Shooting with a truncated series for a quartic-plus-sextic potential on the half-line

(a) A particle on the half-line x > 0, with ψ(0) = 0, has H = −d²/dx² + V with V = x⁶/2 + x⁴/2 (ħ²/2m = 1). E₀ is its lowest energy. Enclose E₀ with a few terms of a Taylor series.
(b) As in (a), with V = x⁶/2 + x⁴.

(a) Writing ψ = xf(x) makes f a radial function in 3 dimensions, with ∇²f = f″ + 2f′/x and weight x².

Solve (H − E)Pφ = 0 by a series P = Σcₙxⁿ with c₀ = 1, and cut it off, leaving (H − E)Pφ = Rφ. If P > 0 and R ≥ 0, Barta's inequality gives E₀ ≥ E. If R ≤ 0 up to a first zero of P, then Pφ cut off there is a trial state, and E₀ ≤ E.

With E = 7/2 and φ = e^(−5x²/4), n(n + 1)cₙ = (5n − 6)cₙ₋₂ − (25/4)cₙ₋₄ + (1/2)cₙ₋₆ + (1/2)cₙ₋₈. So c₂ = 4/6 = 2/3 and c₄ = (28/3 − 25/4)/20 = 37/240. Stopping there,
  P = 37x⁴/240 + 2x²/3 + 1 > 0
  R = 37x¹⁰/480 + 197x⁸/480 − 25x⁶/192 + x⁴/30 = (3125/24576)x⁴(x² − 64/125)² + 37x¹⁰/480 + 34807x⁸/122880 ≥ 0
so E₀ ≥ 7/2 = 3.5.

With E = 9/2 and φ = e^(−3x²/4), n(n + 1)cₙ = (3n − 6)cₙ₋₂ − (9/4)cₙ₋₄ + (1/2)cₙ₋₆ + (1/2)cₙ₋₈. So c₂ = 0/6 = 0 and c₄ = (−9/4)/20 = −9/80. Stopping there,
  P(2) = 1 − 9/5 < 0
  −R = 9x¹⁰/160 + 9x⁸/160 − 241x⁶/320 + 17x⁴/20 = (9/160)x⁶(x² − 5/3)² + (39/160)x⁴(x² − 97/52)² + 61x⁴/33280 ≥ 0 up to x = 2
so E₀ ≤ 9/2 = 4.5.

So 3.50 ≤ E₀ ≤ 4.50, a gap of 24% of the zero-point energy. Numerically (uncertified) E₀ ≈ 4.148. On the same scale the lower bound misses it by 16%, and the upper by 8.5%.

(b) With E = 4 and φ = e^(−x²/2), n(n + 1)cₙ = (2n − 5)cₙ₋₂ − cₙ₋₄ + cₙ₋₆ + (1/2)cₙ₋₈. So c₂ = (−1)/6 = −1/6, c₄ = (−1/2 − 1)/20 = −3/40 and c₆ = (−21/40 + 1/6 + 1)/42 = 11/720. Stopping there,
  P = 11x⁶/720 − 3x⁴/40 − x²/6 + 1 = (x² − 4)²(11x²/720 + 161/3600) + (1/400)(x² − 32/3)² > 0
  R = 11x¹²/1440 − x¹⁰/45 − 25x⁸/144 + 83x⁶/144 = x⁶(x² − 4)²(11x²/1440 + 101/2880) + (11/2880)x⁶(x² − 2)² ≥ 0
so E₀ ≥ 4.

With E = 5 and φ = e^(−x²), n(n + 1)cₙ = (4n − 7)cₙ₋₂ − 4cₙ₋₄ + cₙ₋₆ + (1/2)cₙ₋₈. So c₂ = 1/6 and c₄ = (3/2 − 4)/20 = −1/8. Stopping there,
  P(2) = 1 + 2/3 − 2 < 0
  −R = x¹⁰/16 + x⁸/24 − 7x⁶/6 + 43x⁴/24 = x⁴(x² − 2)²(x²/16 + 1/6) + (1/8)x⁴(x² − 3)² ≥ 0 up to x = 2
so E₀ ≤ 5.

So 4.00 ≤ E₀ ≤ 5.00, a gap of 22% of the zero-point energy. Numerically (uncertified) E₀ ≈ 4.569. On the same scale the lower bound misses it by 12%, and the upper by 9.4%.